Bottom of the lowest band, from local energies, in a face-centred cubic lattice with space group F4̄3m

A particle in the infinite continuum has H = −∇² + V, where

V = −0.6 C₁ − C₂ + 0.3 C₃
C₁ = cos x cos y cos z
C₂ = sin x sin y sin z
C₃ = cos 3x cos y cos z + cyclic

Lengths are in units of a/2π and energies of (2πħ/a)²/2m, for a cube of side a. Reciprocal vectors G = (h, j, l) have integer entries that are all even or all odd, and |G|² = h² + j² + l². Bound the least energy E₀, which is measured from V's mean. “+ cyclic” adds the two images, under x → y → z → x, of all the terms before it in its sum.

Bounds and percentage ranges are rounded outwards (lower limits down, upper ones up). Percentages come from the printed numbers.

Term by term V ≥ −(0.6×1 + 1×1 + 0.3×3) = −2.5, and subdividing the cell proves V ≥ v = −1.01. To improve on E₀ ≥ −1.01, write H = (∇ + ∇S)†·(∇ + ∇S) + ε, with S real and periodic. Here ε = V + ∇²S − |∇S|² is the local energy of exp(−S). The first term is nonnegative and annihilates exp(−S), so min ε ≤ E₀ ≤ max ε (Barta).

Build S from C₁, C₂ and C₃. Each symmetrized wave C below has −∇²C = tC, so its coefficient in ∇Cᵢ·∇Cⱼ is that in CᵢCⱼ times (tᵢ + tⱼ − t)/2.

wave | t | size at most
C₁ | 3 | 1
C₂ | 3 | 1
C₃ | 11 | 3
C₄ = cos 2x + cos 2y + cos 2z | 4 | 3
C₅ = cos(2x + 2y) + cos(2x − 2y) + cyclic | 8 | 6
C₆ = cos 2x cos 2y cos 2z | 12 | 1
C₇ = sin 2x sin 2y sin 2z | 12 | 1
C₈ = cos 4x + cos 4y + cos 4z | 16 | 3
C₉ = cos 4x cos 2y + cos 4x cos 2z + cyclic | 20 | 6
C₁₀ = cos 4x cos 2y cos 2z + cyclic | 24 | 3
C₁₁ = sin 4x sin 2y sin 2z + cyclic | 24 | 3
C₁₂ = cos(4x + 4y) + cos(4x − 4y) + cyclic | 32 | 6
C₁₃ = cos 6x + cos 6y + cos 6z | 36 | 3
C₁₄ = cos 4x cos 4y cos 2z + cyclic | 36 | 3
C₁₅ = cos 6x cos 2y + cos 6x cos 2z + cyclic | 40 | 6
C₁₆ = cos 6x cos 2y cos 2z + cyclic | 44 | 3

C₁² = 1/8 + (1/8) C₄ + (1/16) C₅ + (1/8) C₆, so |∇C₁|² = 3/8 + (1/8) C₄ − (1/16) C₅ − (3/8) C₆
C₁C₂ = (1/8) C₇, so ∇C₁·∇C₂ = −(3/8) C₇
C₁C₃ = (1/8) C₄ + (1/8) C₅ + (3/8) C₆ + (1/8) C₈ + (1/8) C₉ + (1/8) C₁₀, so ∇C₁·∇C₃ = (5/8) C₄ + (3/8) C₅ + (3/8) C₆ − (1/8) C₈ − (3/8) C₉ − (5/8) C₁₀
C₂² = 1/8 − (1/8) C₄ + (1/16) C₅ − (1/8) C₆, so |∇C₂|² = 3/8 − (1/8) C₄ − (1/16) C₅ + (3/8) C₆
C₂C₃ = −(3/8) C₇ + (1/8) C₁₁, so ∇C₂·∇C₃ = −(3/8) C₇ − (5/8) C₁₁
C₃² = 3/8 + (1/4) C₄ + (3/16) C₅ + (3/4) C₆ + (1/4) C₉ + (1/2) C₁₀ + (1/8) C₁₂ + (1/8) C₁₃ + (1/4) C₁₄ + (1/8) C₁₅ + (1/8) C₁₆, so |∇C₃|² = 33/8 + (9/4) C₄ + (21/16) C₅ + (15/4) C₆ + (1/4) C₉ − (1/2) C₁₀ − (5/8) C₁₂ − (7/8) C₁₃ − (7/4) C₁₄ − (9/8) C₁₅ − (11/8) C₁₆

For S = s₁C₁ + s₂C₂ + s₃C₃, ε has mean −0.375 s₁² − 0.375 s₂² − 4.125 s₃², and its terms include C₁ times −0.6 − 3 s₁, C₂ times −1 − 3 s₂ and C₃ times 0.3 − 11 s₃.

The coefficients −0.2, −1/3 and 3/110 would make ∇²S cancel V. Tuned for a term-by-term estimate, S = −0.2 C₁ − 0.33 C₂ + 0.027 C₃ gives
ε = −0.058844625 − 0.01 C₂ + 0.003 C₃ + 0.01372225 C₄ + 0.0123994375 C₅ − 0.02452125 C₆ + 0.0428175 C₇ − 0.00135 C₈ − 0.00423225 C₉ − 0.0063855 C₁₀ − 0.0111375 C₁₁ + 0.000455625 C₁₂ + 0.000637875 C₁₃ + 0.00127575 C₁₄ + 0.000820125 C₁₅ + 0.001002375 C₁₆.
The waves add up to at most 0.30032 in size, so E₀ ≥ −0.3592.

Tuned for the true minimum, S = −0.16 C₁ − 0.31 C₂ + 0.026 C₃ gives
ε = −0.048426 − 0.12 C₁ − 0.07 C₂ + 0.014 C₃ + 0.0124915 C₄ + 0.009839 C₅ − 0.0258525 C₆ + 0.031155 C₇ − 0.00104 C₈ − 0.003289 C₉ − 0.004862 C₁₀ − 0.010075 C₁₁ + 0.0004225 C₁₂ + 0.0005915 C₁₃ + 0.001183 C₁₄ + 0.0007605 C₁₅ + 0.0009295 C₁₆.
Subdivision proves −0.1111 ≤ ε ≤ 0.080 everywhere.

Since min ε is concave in S, it can be maximized numerically, and then proved by subdivision. The listed waves join S in order of their terms' sizes in the last ε above. The shortfall is measured from the upper end of −0.05934 ≤ E₀ ≤ −0.05933, which Ritz's method and a Schur complement give in 784 fully symmetric functions (the ground state is positive, so it has that symmetry).

waves in S | rounded coefficients of C₁, C₂, C₃ | E₀ ≥ | relative shortfall | time
C₁, C₂ and C₃ | −0.16, −0.32, 0.027 | −0.1078 | 82% | 1.6 s
+ C₄, C₅ | −0.18, −0.32, 0.026 | −0.0935 | 58% | 0.5 s
+ C₆, C₇, C₁₁ | −0.19, −0.33, 0.027 | −0.0745 | 26% | 5.7 s
+ C₈, C₉, C₁₀, C₁₂, C₁₃, C₁₄, C₁₅, C₁₆ | −0.20, −0.33, 0.027 | −0.0630 | 6.2% | 1.1 s

Add one wave to C₁, C₂ and C₃ and optimize again, for six of the 13 others. C₄ with a rounded coefficient of 0.0075 gives E₀ ≥ −0.0938 (removing 29% of the shortfall), C₇ with 0.0036 gives −0.1064 (2.9%) and C₁₁ with −0.00019 gives −0.1064 (2.9%). C₅, C₆ and C₉ each remove little or nothing.

Second-order perturbation theory gives −0.6²×(1/8)/3 − 1²×(1/8)/3 − 0.3²×(3/8)/11 ≈ −0.059735, which is provably too low, by 0.66% to 0.69% of |E₀|.